Is the CCSD density matrix that of any state? HSiN with Si–N at 2.3 Å, (8e, 8o)

The model geometry is linear, with these bond lengths in Å: Si–N 1.56; Si–H 1.49. From there Si–N is set to 2.3 Å, the pieces moving rigidly. H is the Coulomb Hamiltonian of 8 electrons in the 8 natural orbitals of a ¹A₁ CASSCF/def2-SVP solution, with 7 inner orbitals (5 a₁, 1 b₁, 1 b₂) kept full. This finite model is defined by its integrals in double precision, and its lower bounds say nothing about the continuum.

Orbitals (C2v labels; main atomic weights):
1 (a₁): σ(Si–H); H 1s 45%, Si 3s 38%
2 (a₁): σ(Si–N); N 2p 44%, Si 3s 27%
3 (b₁), 4 (b₂): π(Si–N); N 2p 60%, Si 3p 40%
5 (b₁), 6 (b₂): π*(Si–N); Si 3p 60%, N 2p 40%
7 (a₁): σ*(Si–N); N 2p 53%, Si 3s 28%
8 (a₁): σ*(Si–H); Si 3p 47%, H 1s 39%

The determinant Φ with occupations |22220000⟩ lies at −343.3867 hartree. E is H's lowest singlet eigenvalue, in millihartree (mEh) from there, and −E will be called the correlation energy. Which positivity conditions do the CCSD moments break, and does that take the CCSD energy below E?

Energy bounds are rounded outwards (lower ones down, upper ones up), and the Hartree–Fock, MP2, CCSD and CCSD(T) energies towards E. The bounds' gaps, and the percentages that follow, come from the printed numbers.

⟨H⟩ is linear in the one- and two-electron density matrices (the moments), so its minimum under conditions that every state obeys is a lower bound, here certified in interval arithmetic. The minimizing moments are called the optimum. With annihilators a, occupations n = a†a and their total N, ⟨B†B⟩ ≥ 0 for any linear combination B of monomials aa (D), a†a† (Q) or a†a (G). For aaa (T1) or a†aa (T2), the three-electron terms cancel in ⟨B†B + BB†⟩ ≥ 0. The moments are spin-invariant, and obey the sum rules ⟨X(N − 8)⟩ = ⟨XS_z⟩ = 0 for X = 1 or a†a.

Full CI (492 ¹A₁ functions) gives a state Ψ with the leading weights |22220000⟩ 0.511, |22022000⟩ 0.084, |22200200⟩ 0.084, |22111100⟩ 0.080, |21121010⟩ 0.046, |21210110⟩ 0.046. Ψ proves E ≤ −309.32 and is numerically exact, so a lower bound's gap to that is its own slack. MP2, CCSD (iterated from the CISD amplitudes) and CCSD(T) are floating-point values for the same H, on the restricted Hartree–Fock solution that Φ relaxes to. Its HOMO–LUMO gap is 0.29 hartree. In mEh from Φ, it lies at −60.76, MP2 at −195.65, CCSD at −283.46 and CCSD(T) at −326.27.

The CCSD moments are symmetrized matrix elements between its left (Λ) and right states. They obey the sum rules and give its energy, but since the two states differ, squares need not be positive. Like the optima, they are uncertified. In this selection, n with no arrow counts both spins, and S is an orbital's spin.
rounded mean of | Ψ | CCSD | DQG+T1+T2 | DQG
n₁ | 1.972 | 1.977 | 1.968 | 1.954
n₂ | 1.732 | 1.827 | 1.729 | 1.757
n₃ | 1.547 | 1.637 | 1.557 | 1.544
n₄ | 1.547 | 1.785 | 1.557 | 1.544
n₅ | 0.450 | 0.361 | 0.438 | 0.434
n₆ | 0.450 | 0.208 | 0.438 | 0.434
n₇ | 0.281 | 0.187 | 0.289 | 0.299
n₈ | 0.021 | 0.018 | 0.023 | 0.033
a†₅↑a†₅↓a₃↓a₃↑ | −0.307 | −0.324 | −0.297 | −0.290
a†₇↑a†₇↓a₂↓a₂↑ | −0.211 | −0.180 | −0.209 | −0.189
a†₈↑a†₈↓a₁↓a₁↑ | −0.067 | −0.066 | −0.068 | −0.089
S₃·S₄ | −0.064 | −0.045 | −0.064 | −0.076
S₅·S₇ | −0.048 | −0.032 | −0.050 | −0.047

An eigenvalue is the least value of a condition's mean square over B with coefficients of norm 1. For the CCSD moments:
condition | eigenvalue | its operator B
D | −0.032 | 0.89 a₆↓a₆↑ − 0.38 a₇↓a₇↑ + 0.21 a₄↓a₄↑ − 0.13 a₅↓a₅↑ + …
Q | −0.031 | 0.89 a†₄↑a†₄↓ − 0.37 a†₂↑a†₂↓ + 0.22 a†₆↑a†₆↓ − 0.14 a†₃↑a†₃↓ + …
G | −0.093 | 0.48 a†₄↑a₆↑ + 0.48 a†₄↓a₆↓ + 0.44 a†₂↑a₇↑ + 0.44 a†₂↓a₇↓ + 0.17 n₅↑ + …
T1 | −0.034 | 0.75 a₆↑a₅↑a₂↑ − 0.60 a₇↑a₅↑a₄↑ − 0.19 a₅↑a₄↑a₂↑ + 0.14 a₇↑a₆↑a₅↑ − 0.12 a₆↑a₅↑a₁↑ + …
T2 | −0.11 | 0.40 n₅↑a₃↑ + 0.39 n₅↓a₃↑ − 0.36 a†₃↓a₅↓a₅↑ + 0.28 a†₄↑a₆↑a₃↑ + 0.27 a†₄↓a₆↓a₃↑ + …

CCSD violates D, for example on orbitals 4 [π(Si–N)] and 6 [π*(Si–N)]. Take B₁ = a₄↓a₄↑ and B₂ = a₆↓a₆↑.
rounded mean of | Ψ | CCSD
B₁†B₁ = n₄↑n₄↓ | 0.693 | 0.827
B₂†B₂ = n₆↑n₆↓ | 0.145 | 0.038
B₁†B₂ = a†₄↑a†₄↓a₆↓a₆↑ | −0.307 | −0.234
In the last column the cross term's size exceeds the Cauchy–Schwarz limit √(0.827×0.038) = 0.177. For B = B₁ + 3B₂, ⟨B†B⟩ = 0.827 + 9×0.038 − 6×0.234 = −0.235, against 0.156 in Ψ.

CCSD violates Q, for example on orbitals 4 [π(Si–N)] and 6 [π*(Si–N)]. Take B₁ = a†₆↑a†₆↓ and B₂ = a†₄↑a†₄↓.
rounded mean of | Ψ | CCSD
B₁†B₁ = (1−n₆↑)(1−n₆↓) = 1 − n₆↑ − n₆↓ + n₆↑n₆↓ | 0.695 | 0.830
B₂†B₂ = (1−n₄↑)(1−n₄↓) = 1 − n₄↑ − n₄↓ + n₄↑n₄↓ | 0.147 | 0.042
B₁†B₂ = a₆↓a₆↑a†₄↑a†₄↓ = a†₄↑a†₄↓a₆↓a₆↑ | −0.307 | −0.234
In the last column the cross term's size exceeds the Cauchy–Schwarz limit √(0.830×0.042) = 0.187. For B = B₁ + 3B₂, ⟨B†B⟩ = 0.830 + 9×0.042 − 6×0.234 = −0.196, against 0.176 in Ψ.

CCSD violates G, for example on orbitals 2 [σ(Si–N)], 4 [π(Si–N)], 6 [π*(Si–N)] and 7 [σ*(Si–N)]. Take B₁ = a†₄↑a₆↑ and B₂ = a†₂↑a₇↑.
rounded mean of | Ψ | CCSD
B₁†B₁ = (1−n₄↑)n₆↑ = n₆↑ − n₄↑n₆↑ | 0.178 | 0.072
B₂†B₂ = (1−n₂↑)n₇↑ = n₇↑ − n₂↑n₇↑ | 0.098 | 0.057
B₁†B₂ = a†₆↑a₄↑a†₂↑a₇↑ = −a†₂↑a†₆↑a₇↑a₄↑ | −0.077 | −0.077
In the last column the cross term's size exceeds the Cauchy–Schwarz limit √(0.072×0.057) = 0.064. For B = B₁ + B₂, ⟨B†B⟩ = 0.072 + 0.057 − 2×0.077 = −0.025, against 0.122 in Ψ.

CCSD violates T1, for example on orbitals 1 [σ(Si–H)], 4 [π(Si–N)] and 6 [π*(Si–N)]. Take B₁ = a₄↓a₄↑a₁↑ and B₂ = a₆↓a₆↑a₁↑ (braces are anticommutators).
rounded mean of | Ψ | CCSD
{B₁†, B₁} = n₁↑n₄↑n₄↓ + (1−n₁↑)(1−n₄↑)(1−n₄↓) = 1 − n₁↑ − n₄↑ − n₄↓ + n₁↑n₄↑ + n₁↑n₄↓ + n₄↑n₄↓ | 0.686 | 0.815
{B₂†, B₂} = n₁↑n₆↑n₆↓ + (1−n₁↑)(1−n₆↑)(1−n₆↓) | 0.152 | 0.049
{B₁†, B₂} = [n₁↑ + (1−n₁↑)]a†₄↑a†₄↓a₆↓a₆↑ = a†₄↑a†₄↓a₆↓a₆↑ | −0.307 | −0.234
In the last column the cross term's size exceeds the Cauchy–Schwarz limit √(0.815×0.049) = 0.200. For B = B₁ + 3B₂, ⟨B†B + BB†⟩ = 0.815 + 9×0.049 − 6×0.234 = −0.148, against 0.212 in Ψ.

CCSD violates T2, for example on orbitals 4 [π(Si–N)], 6 [π*(Si–N)] and 8 [σ*(Si–H)]. Take B₁ = a†₈↓a₄↓a₄↑ and B₂ = a†₈↓a₆↓a₆↑.
rounded mean of | Ψ | CCSD
{B₁†, B₁} = n₄↑n₄↓(1−n₈↓) + (1−n₄↑)(1−n₄↓)n₈↓ = n₈↓ + n₄↑n₄↓ − n₄↑n₈↓ − n₄↓n₈↓ | 0.688 | 0.817
{B₂†, B₂} = n₆↑n₆↓(1−n₈↓) + (1−n₆↑)(1−n₆↓)n₈↓ | 0.151 | 0.047
{B₁†, B₂} = [(1−n₈↓) + n₈↓]a†₄↑a†₄↓a₆↓a₆↑ = a†₄↑a†₄↓a₆↓a₆↑ | −0.307 | −0.234
In the last column the cross term's size exceeds the Cauchy–Schwarz limit √(0.817×0.047) = 0.196. For B = B₁ + 3B₂, ⟨B†B + BB†⟩ = 0.817 + 9×0.047 − 6×0.234 = −0.164, against 0.205 in Ψ.

The lower bounds L are:
conditions | L | gap over −E | seconds
DQ | −1864.55 | 503% | 0.1
DQG | −337.23 | 9.0% | 0.2
DQG+T1 | −324.35 | 4.9% | 0.5
DQG+T1+T2 | −315.43 | 2.0% | 2.9
Each comes with an identity ⟨H⟩ − L = a sum of squares, which holds for any moments that obey the sum rules. Split by condition, the certificates found give, in mEh:
certificate | moments | D | Q | G | T1 | T2 | rounding | ⟨H⟩ − L
DQ | Ψ | 644.25 | 910.97 | – | – | – | 0.01 | 1555.23
DQ | CCSD | 652.45 | 928.63 | – | – | – | 0.01 | 1581.09
DQG | Ψ | 3.80 | 5.68 | 18.42 | – | – | 0.01 | 27.91
DQG | CCSD | 4.06 | 7.89 | 41.82 | – | – | 0.00 | 53.77
DQG+T1 | Ψ | 1.06 | 0.96 | 7.26 | 5.73 | – | 0.02 | 15.03
DQG+T1 | CCSD | 0.99 | 1.18 | 31.25 | 7.46 | – | 0.01 | 40.89
DQG+T1+T2 | Ψ | 0.61 | 0.09 | 1.78 | 0.12 | 3.48 | 0.03 | 6.11
DQG+T1+T2 | CCSD | 1.22 | 1.04 | 17.32 | 0.47 | 11.90 | 0.02 | 31.97

CCSD is at least 25.86 mEh above E (about 8.4% of −E), although no state has its moments. DQG+T1 already shows that CCSD(T) is below E, and DQG+T1+T2 puts it at least 10.84 mEh below (about 3.5% of −E). MP2 is at least 113.67 mEh above E (about 37% of −E).